Pair binding on an eight-site piece of the triangular lattice in the repulsive Hubbard model, over a range of U

The sites, with one orbital each, lie on a triangular grid:

 1   2   3
       4   5   6
     7       8

The 10 nearest-neighbour bonds are 1–2–3–4–5–6, 2–4, 3–5, 4–7, 5–8 and 6–8. The Hamiltonian is H = −t Σ hᵢⱼ + U Σ nᵢ↑nᵢ↓, where hᵢⱼ = Σσ (c†ᵢσ cⱼσ + h.c.) hops along a bond. Here t = 1, so energies are in units of t.

E(N) is the lowest energy of this finite model with N electrons, and Δ = E(14) + E(12) − 2E(13) is negative when a pair binds. What is its sign throughout 6 ≤ U ≤ 16?

Lower bounds are rounded down, intervals where Δ's sign is proved are rounded inwards, and those that contain a change of sign outwards. Percentages come from the printed intervals.

The one-electron levels are −2.965, −1.671, −0.640, −0.114, 1 (twice), 1.346 and 2.045, so 13 free electrons leave an open shell, with one in the orbital at 1.346. Values on a grid prove nothing in between, but each E is a minimum of functions linear in U, and so is concave. It therefore lies above the chord through any two lower bounds, between their points, and below the straight line ⟨H(U)⟩ of any one trial state, whose slope is that state's number of doubly occupied sites. The lower bounds below come from verified Cholesky factorizations (the numbers of multiplets are 784 for N = 12, 224 for N = 13 and 64 for N = 14; 0.4 s in all), and the lines from the lowest state at each point, rounded upwards.

U | E(12) ≥ | line above E(12) | E(13) ≥ | line above E(13) | E(14) ≥ | line above E(14)
6 | 18.4236 | −5.8166 + 4.0401U | 25.3793 | −4.8824 + 5.0437U | 32.3669 | −3.7821 + 6.0249U
7.5 | 24.4727 | −5.7271 + 4.0267U | 32.9340 | −4.7939 + 5.0305U | 41.3984 | −3.7351 + 6.0179U
8 | 26.4853 | −5.7033 + 4.0236U | 35.4484 | −4.7696 + 5.0273U | 44.4069 | −3.7219 + 6.0162U
12 | 42.5487 | −5.5784 + 4.0107U | 55.4997 | −4.5981 + 5.0082U | 68.4531 | −3.6461 + 6.0083U
16 | 58.5804 | −5.514 + 4.006U | 75.5249 | −4.553 + 5.0049U | 92.4789 | −3.6011 + 6.0051U

The lines above E(13) from U = 6 and 7.5 meet at U ≈ 6.70455, at a height of 28.9333. The rival chord, under the mean of E(12) and E(14), is at 28.9369 there and clears both ends too, so Δ > 0 on that whole interval. Between U = 16 and 12, the chord under the mean of E(12) and E(14) minus the line −4.553 + 5.0049U above E(13) goes from 0.00425 to −0.0049, which gives Δ > 0 from 16 down to 14.15. Between U = 8 and 12, the chord under E(13) minus the line −4.7126 + 5.0199U above the mean of E(12) and E(14) goes from 0.0018 to −0.0265, which gives Δ < 0 from 8 up to 8.25. The points were chosen one at a time, each near the middle of a stretch that was still open, skipping any where Δ is numerically near 0 at both ends. Using every interval's chords and the lines from its two ends, they decide this much:

point added | proved | share of the range left open
6 and 16 | Δ > 0 on (6, 6.51) and (15.51, 16) | 90%
12 | Δ > 0 on (6, 6.59), (11.94, 12.59) and (14.15, 16) | 69%
8 | Δ > 0 on (6, 6.84), (11.9, 12.59) and (14.15, 16); Δ < 0 on (7.88, 8.25) | 63%
7.5 | Δ > 0 on (6, 7.57), (11.9, 12.59) and (14.15, 16); Δ < 0 on (7.8, 8.25) | 54%

Δ changes sign somewhere in 7.57 ≤ U ≤ 7.80. Δ changes sign somewhere in 8.25 ≤ U ≤ 11.90. Repulsion alone thus binds a pair here: at U = 8, two copies of the cluster gain at least 0.0036 (in units of t) by holding 12 and 14 electrons instead of 13 each.